The 5gσ level of NaH¹¹⁺ at R = 5 bohr

An electron in ℝ³ has H = −½Δ − 11/r_A − 1/r_B in atomic units, with A and B fixed 5 apart. In ξ = (r_A+r_B)/5 and η = (r_B−r_A)/5, 5gσ has axial angular momentum m = 0, no node in ξ and 4 nodes in η. We enclose the 5gσ eigenvalue E.

Bounds are rounded outwards (lower ones down, upper ones up). Gaps and percentages come from the printed numbers, unless stated otherwise.

At R = 0 the level is the 5g state of charge 12, at −72/25. 1sσ, 2pσ, 3dσ, 4fσ and 5gσ never cross, so at large R they end at −121/2 (n = 1 on A), −121/8 (n = 2 on A), −121/18 (n = 3 on A), −121/32 (n = 4 on A) and −121/50 (n = 5 on A), 5gσ with parabolic numbers n₁ = 0, n₂ = 4. The multipole series −121/50 − 1/R − 30/(11R²) − 900/(121R³) estimates −2.79, without proof.

With E = −(2/25)p², 2r_Ar_B(H−E) splits into
X = −∂(ξ²−1)∂ + p²(ξ²−1) − 60ξ on ξ > 1 and Y = −∂(1−η²)∂ + p²(1−η²) − 50η on |η| < 1.
Let α be X's lowest eigenvalue, and β Y's fifth. Both grow with p, and they cancel at the p of 5gσ. So any p and λ with α ≥ λ ≥ −β prove E ≥ −(2/25)p², and the reverse inequalities prove the reverse.

For a lower bound take p = 6.3 and λ = −53, and put ν = 60/2p = 100/21 and x = 12.6(ξ−1). Expand in Laguerre functions, f = e^(−x/2) Σ cₖLₖ(x). X is the diagonal 25.2(k+1/2) − ν(ν−1) − 60, plus D†D with D = x d/dx + x/2 − 79/21. D†D is a sum of squares that link neighbouring k. Dropping the squares that reach k ≥ 2 can only lower X + 53. It leaves a diagonal tail ≥ 38.0 and this form, exact in the proof and rounded here:
−12.31c₀² + 12.89c₁² + (3.762c₀ + c₁)².
Gaussian elimination, here and below on the exact form, gives the pivots 1.84 (c₀), 6.19 (c₁). Each negative one counts an eigenvalue under λ, and with no negative pivot, α ≥ −53.

On series Σ (2l+1)uₗPₗ(η) of Legendre polynomials, Y − 53 has the form Σ [(2l+1)(l²+l−103)uₗ² + 50(l+1)(uₗ−uₗ₊₁)² + 39.69(l+1)(l+2)(uₗ−uₗ₊₂)²/(2l+3)]. Dropping the squares that reach l ≥ 10 leaves a tail ≥ 7 and this symmetric 10×10 band matrix:
l | diagonal | to l+1 | to l+2 | pivot
0 | −26.54 | −50 | −26.46 | −26.5
1 | −105.4 | −100 | −47.63 | −11.2
2 | −140.5 | −150 | −68.04 | 111
3 | −151.2 | −200 | −88.2 | 15.2
4 | −120.7 | −250 | −108.2 | −1866
5 | −36.57 | −300 | −128.2 | 203
6 | 113.4 | −350 | −148.2 | −144
7 | 341.3 | −400 | −168.1 | 1966
8 | 471.2 | −450 | – | 617
9 | 371.1 | – | – | 42.1
With 4 negative pivots, β ≥ 53 and E ≥ −(2/25)(6.3)² ≥ −3.18.

For an upper bound keep every square, but set the coefficients with k ≥ 2 or l ≥ 10 to zero, which can only raise α and β. At p = 5.95, λ = −52.9 and ν = 600/119, X + 52.9 gives
−15.58c₀² + 8.220c₁² + (4.042c₀ + c₁)² + (3.042c₁)²,
which is about −1.7 at (c₀, c₁) = (4, −1), so α < −52.9. Y − 52.9 gives Σ [(2l+1)(l²+l−102.9)uₗ² + 50(l+1)(uₗ−uₗ₊₁)² + 35.4025(l+1)(l+2)(uₗ−uₗ₊₂)²/(2l+3)]:
l | diagonal | to l+1 | to l+2 | pivot
0 | −29.30 | −50 | −23.60 | −29.3
1 | −110.2 | −100 | −42.48 | −24.9
2 | −150.2 | −150 | −60.69 | 12.1
3 | −165.1 | −200 | −78.67 | −283
4 | −138.9 | −250 | −96.55 | 243
5 | −58.85 | −300 | −114.4 | −104
6 | 87.02 | −350 | −132.2 | 1231
7 | 310.8 | −400 | −149.9 | 436
8 | 624.6 | −450 | – | 250
9 | 1040 | – | – | −387
With 5 negative pivots, β < 52.9 and E < −2.83.

Keeping N Laguerre and L Legendre terms, and tuning p, gives these bounds on E. The spreads are the distances between the two bounds on α, and on β, at the true p.
N | L | α spread | β spread | lower | upper | gap/(−E) | time
0 | 0 | – | – | −162 | none | – | 10 ms
2 | 6 | 0.6 | 38 | −15.3 | −2.2 | 448% | 10 ms
2 | 8 | 0.6 | 17 | −7.41 | −2.70 | 161% | 10 ms
2 | 10 | 0.6 | 2 | −3.10 | −2.86 | 8.2% | 10 ms
3 | 12 | 0.004 | 0.3 | −2.949 | −2.920 | 0.99% | 10 ms
3 | 14 | 0.004 | 0.007 | −2.92595 | −2.92494 | 0.035% | 10 ms
4 | 16 | 7×10⁻⁶ | 6×10⁻⁵ | −2.9250711 | −2.9250644 | 0.00023% | 10 ms
4 | 18 | 7×10⁻⁶ | 3×10⁻⁷ | −2.92506559 | −2.92506494 | 2.2×10⁻⁵% | 10 ms
5 | 18 | 2×10⁻¹¹ | 3×10⁻⁷ | −2.925065069 | −2.925065042 | 9.2×10⁻⁷% | 10 ms
The first row, with no squares, solves 2p + 30/p − 900/p² = 90. With long cuts but one whole group of squares omitted, the bound is −22.0 without p²(1−η²) (652% too low), −9.04 without 50(1−η) (209% too low) and −4.18 without D†D (43% too low). The estimate −2.79 was 4.6% too high.

Uncertified, the eigenfunctions of X and Y for 5gσ have ⟨ξ⟩ = 1.127, ⟨ξ²⟩ = 1.285, ⟨η⟩ = −0.355 and ⟨η²⟩ = 0.420. So ⟨1/r_A⟩ = (2/5)(1.127 − 0.355)/(1.285 − 0.420) = 0.357, ⟨1/r_B⟩ = (2/5)(1.127 + 0.355)/(1.285 − 0.420) = 0.685. Their unrounded values give ⟨−½Δ⟩ = 1.69 and, by the virial theorem, dE/dR = 0.25.

Going through the components of 5g, cuts that reach a gap of 0.01% before rounding give:
level | ξ, η nodes | p | N | L | E
5gσ | 0, 4 | 6.0 | 4 | 15 | [−2.9252, −2.9250]
5gπ | 0, 3 | 5.8 | 4 | 14 | [−2.7254, −2.7252]
5gδ | 0, 2 | 5.8 | 3 | 13 | [−2.6628, −2.6626]
5gφ | 0, 1 | 5.7 | 3 | 11 | [−2.6272, −2.6270]
5gγ | 0, 0 | 5.7 | 3 | 9 | [−2.6035, −2.6032]
This proves 5gσ < 5gπ < 5gδ < 5gφ < 5gγ.